Closed-form bounds for a C₂₄H₁₈ hydrocarbon with four hexagons in the Hubbard model

The molecule is C₂₄H₁₈, with the SMILES C(=Cc1cccc(-c2cccc3ccccc23)c1)c1ccccc1. Its 24 carbons, numbered in that order, have one π orbital each, and the 27 bonds are 1–2–…–17, 19–20–21–22–23–24, 1–19, 3–18, 7–18, 8–17, 12–17 and 19–24. The Hamiltonian is H = −t Σ hᵢⱼ + U Σ nᵢ↑nᵢ↓, where hᵢⱼ = Σσ (c†ᵢσ cⱼσ + h.c.) hops along a bond. Here t = 1 and U = 3, so energies are in units of t.

We bracket E₀, the lowest energy of this finite lattice model with 24 π electrons, from the bond graph and its spectrum. Working figures are rounded, while bounds come from interval arithmetic.

Bounds are rounded outwards (lower ones down, upper ones up), and working figures to the nearest. Gaps and percentages come from the printed bounds, and a percentage after “at least” is rounded down.

The graph is bipartite, with the 12 atoms 1, 3, 5, 7, 9, 11, 13, 15, 17, 20, 22 and 24 on one sublattice and 12 on the other, so by Lieb's theorem the ground state has spin 0. Its adjacency matrix A has no zero eigenvalues, and the eigenvalues are ±x, where y = x² solves y¹² − 27y¹¹ + 315y¹⁰ − … + 144 = 0. So x = 2.42455, 2.20055, 2.08089, 1.70626, 1.52587, 1.36990, 1.13857, 1 (three times), 0.54900 and 0.48483. Dropping the repulsion gives E₀ ≥ −2Σx ≥ −32.961.

Langer and Mattis's bound splits H − 18 by spin, into two copies of Tσ + 0.75Σsᵢ(nᵢσ − ½), where Tσ is one spin's hopping and sᵢ = 2nᵢ,−σ − 1 = ±1 is conserved. With s the diagonal matrix of those signs, each is at least −½tr√(A² + 0.5625 − 0.75(As + sA)). Changing sign on one sublattice reverses only the last term, so by concavity it can be dropped:
E₀ ≥ 18 − tr√(A² + 0.5625) ≈ 18 − 2(2.5379 + 2.3248 + 2.2119 + 1.8638 + 1.7002 + 1.5618 + 1.3634 + 3×1.2500 + 0.9295 + 0.8931) = −20.2728, and the certified bound is E₀ ≥ −20.273.

Counting closed walks avoids the eigenvalues. From tr A² = 54, Jensen's inequality gives E₀ ≥ 18 − 24√(9/4 + 0.5625) ≥ −22.250. The graph has 27 bonds, 36 two-bond paths, 48 three-bond paths, six three-armed stars and four 6-cycles, so tr A⁴ = 2×27 + 4×36 = 198 and tr A⁶ = 2×27 + 12×36 + 6×48 + 12×6 + 12×4 = 894. The Gauss rule with these moments of y = x² has nodes at the roots of 51y² − 299y + 252, 1.0204 and 4.8423, with weights 16.2787 and 7.7213. It can only overestimate √(y + 0.5625), whose fourth derivative is negative, so E₀ ≥ −20.432, which recovers 92% of the 1.977 that Jensen lost.

For upper bounds, let the two spins fill the negative levels of −A with opposite staggered potentials ±Δ. At Δ = 0.8, with ω = √(x² + Δ²), each eigenvalue ±x contributes −x²/ω to the hopping energy and Δ/ω to the total staggered moment.

x | eigenvalues | ω | x²/ω | Δ/ω
2.42455 | 2 | 2.5531 | 2.3025 | 0.3133
2.20055 | 2 | 2.3415 | 2.0681 | 0.3417
2.08089 | 2 | 2.2294 | 1.9423 | 0.3588
1.70626 | 2 | 1.8845 | 1.5449 | 0.4245
1.52587 | 2 | 1.7229 | 1.3514 | 0.4643
1.36990 | 2 | 1.5864 | 1.1829 | 0.5043
1.13857 | 2 | 1.3915 | 0.9316 | 0.5749
1.00000 | 6 | 1.2806 | 0.7809 | 0.6247
0.54900 | 2 | 0.9703 | 0.3106 | 0.8245
0.48483 | 2 | 0.9354 | 0.2513 | 0.8552

The hopping energy is −28.4566, and the moment per atom is m = 0.54463. Each atom's double occupancy is (1 − mᵢ²)/4, and uneven moments only lower the total, so this spin-density wave's repulsion is at most 18(1 − m²) ≈ 12.6608, and E₀ ≤ −15.795. A self-consistent unrestricted determinant reaches −15.836, with |n↑ − n↓| = 0.63 (1, 2), 0.61 (18), 0.60 (4, 11), 0.59 (6, 9, 13, 16, 20, 24), 0.57 (5, 10, 14, 15, 22), 0.56 (21, 23), 0.50 (8), 0.48 (3, 7), 0.47 (19) and 0.46 (12, 17) on the atoms in brackets.

The free determinant Φ can also be mixed with Σ(nᵢ↑ − ½)(nᵢ↓ − ½)Φ. Φ's bond orders pᵢⱼ = (sign A)ᵢⱼ run from 0.384 on 7–8 to 0.821 on 1–2. Before rounding, they have Σp⁴ = 4.393 over all pairs and Σp³ = 6.582 over bonds. By Wick's theorem the new state has norm² v = (24 + 2×4.393)/16 = 2.049, and lies (32.961 + 2×6.582)/(4v) = 5.628 above Φ. This two-state mixture has about −14.961 + 2.814 − √(2.814² + 9v), and gives E₀ ≤ −17.281.

A product of singlets puts the six-electron ground state on the hexagons {3, 4, 5, 6, 7, 18}, {8, 9, 10, 11, 12, 17} and {19, 20, 21, 22, 23, 24} (at most −4.4333 each) and the two-electron one on 1–2, 13–14 and 15–16 (1.5 − √6.25 = −1.0000 each). The other six bonds average to zero, so E₀ ≤ −16.299.

With the two-state mixture, −20.273 ≤ E₀ ≤ −17.281, a gap of 17% of that state's binding energy from separate atoms. A matrix-product state of bond dimension 200 reaches −18.572, so at least 43% of that gap is on the upper side. Redoing the closed-form constructions at other U, with Δ retuned (to 0, the free determinant, for U ≤ 2), gives:

U | E₀ ≥ | ≤ spin-density wave | ≤ two-state mixture | ≤ product of singlets | gap to the best of these
0.5 | −30.133 | −29.960 | −30.050 | −27.122 | 0.28%
1 | −27.636 | −26.960 | −27.304 | −24.487 | 1.2%
2 | −23.502 | −20.960 | −22.161 | −19.936 | 6.1%
4 | −17.714 | −12.475 | −12.527 | −13.491 | 31%
8 | −11.427 | −6.606 | 6.061 | −7.560 | 51%
16 | −6.410 | −3.356 | 42.777 | −3.919 | 64%